Particular solutions in a notched heptagon

The vertices are A(5, 0), B(7, 0), C(5, 1), D(9, 2), E(6, 4), F(4, 4) and G(0, 1), anticlockwise. Enclose the lowest eigenvalues of the continuum −∇² with hard walls.

Bounds are rounded outwards (lower ones down, upper ones up), and the relative error ε is rounded up.

In polar coordinates about a corner, with θ = 0 on the next side and continuous across the polygon, write [ν] = J_ν(1.16r) sin νθ. If ν is a multiple of 180°/angle, this vanishes on both adjacent sides. The sum u of the terms below solves −∇²u = 1.16²u exactly, and is fitted to be small on the walls. Every fit starts from an accurate finite-element estimate of the level.

corner | angle | terms | r, θ at (4.5, 2.5) | value there
A | 168.69° | −0.26[1.067] − 0.9[2.134] + 0.55[3.201] | 2.550, 101.3° | 0.072
B | 26.57° | −0.21[6.776] | 3.536, −18.4° | 0.004
C | 319.40° | 0.98[0.564] + 0.7[1.127] + 0.02[1.691] + 0.1[2.254] + 0.34[2.818] − 0.7[3.381] | 1.581, 94.4° | 0.806
D | 47.73° | −0.26[3.772] | 4.528, 27.3° | −0.102
E | 146.31° | −0.13[1.230] − 0.54[2.461] + 0.07[3.691] | 2.121, 45.0° | −0.222
F | 143.13° | 0.83[1.258] − 0.64[2.515] | 1.581, 71.6° | 0.440
G | 48.18° | 0.01[3.736] | 4.743, 29.7° | 0.004

side | u at its midpoint, corner by corner | proved bound on its size along the side
AB | 0.021 + 0.086 + 0.125 − 0.199 + 7×10⁻⁵ ≈ 0.033 | 0.041
BC | −0.160 + 0.058 + 0.139 − 0.040 + 0.0003 ≈ −0.003 | 0.026
CD | −0.355 + 2×10⁻⁵ + 0.211 + 0.147 − 0.002 ≈ 0.001 | 0.030
DE | −0.099 + 0.001 − 0.069 + 0.167 − 0.003 = −0.003 | 0.069
EF | −0.116 − 0.016 + 0.225 − 0.048 + 0.001 = 0.046 | 0.050
FG | 0.464 − 0.423 + 0.048 − 0.058 = 0.031 | 0.054
GA | −0.012 + 0.256 + 0.002 + 0.046 − 0.284 = 0.008 | 0.058

On the disc of radius 1.5 about (4.5, 2.5), the angular mean of u is 1.002 J₀(1.16r), whose square integrates to 1.002²π×1.5²(J₀² + J₁²), with J₀ = 0.375 and J₁ = 0.580 at the rim. So ‖u‖ ≥ 1.83. Then ε = (wall maximum)√area/‖u‖ ≤ 0.069√19.5/1.83 ≤ 0.17, and Moler–Payne puts a level between 1.16²/(1 ± ε), in [1.15, 1.63]. It is λ₁, since finite elements prove λ₂ ≥ 2.43. Longer sums, with the wavenumber refitted, give:

terms | relative error ε | lower | upper | time
24 | 0.022 | 1.359 | 1.421 | 0.5 s
32 | 0.0054 | 1.383 | 1.399 | 0.6 s
40 | 0.00064 | 1.3905 | 1.3924 | 0.7 s
48 | 0.00049 | 1.3907 | 1.3921 | 0.9 s

With one corner left out and all 40 terms placed at the others, ε is useless without C (ν = 0.564), 0.047 without F (ν = 1.258), 0.035 without E (ν = 1.230), 0.0076 without A (ν = 1.067), 0.0022 without G (ν = 3.736), 0.0013 without D (ν = 3.772) and 0.00057 without B (ν = 6.776).

Higher levels are enclosed in the same way, and numbered by finite-element bounds on their neighbours.

level | the one before ≤ | the next ≥ | ε, 48 terms | enclosure
2 | 1.40 | 3.72 | 0.00027 | 2.4499 to 2.4513
3 | 2.46 | 4.27 | 0.00064 | 3.7696 to 3.7746
4 | 3.78 | 5.29 | 0.0032 | 4.363 to 4.392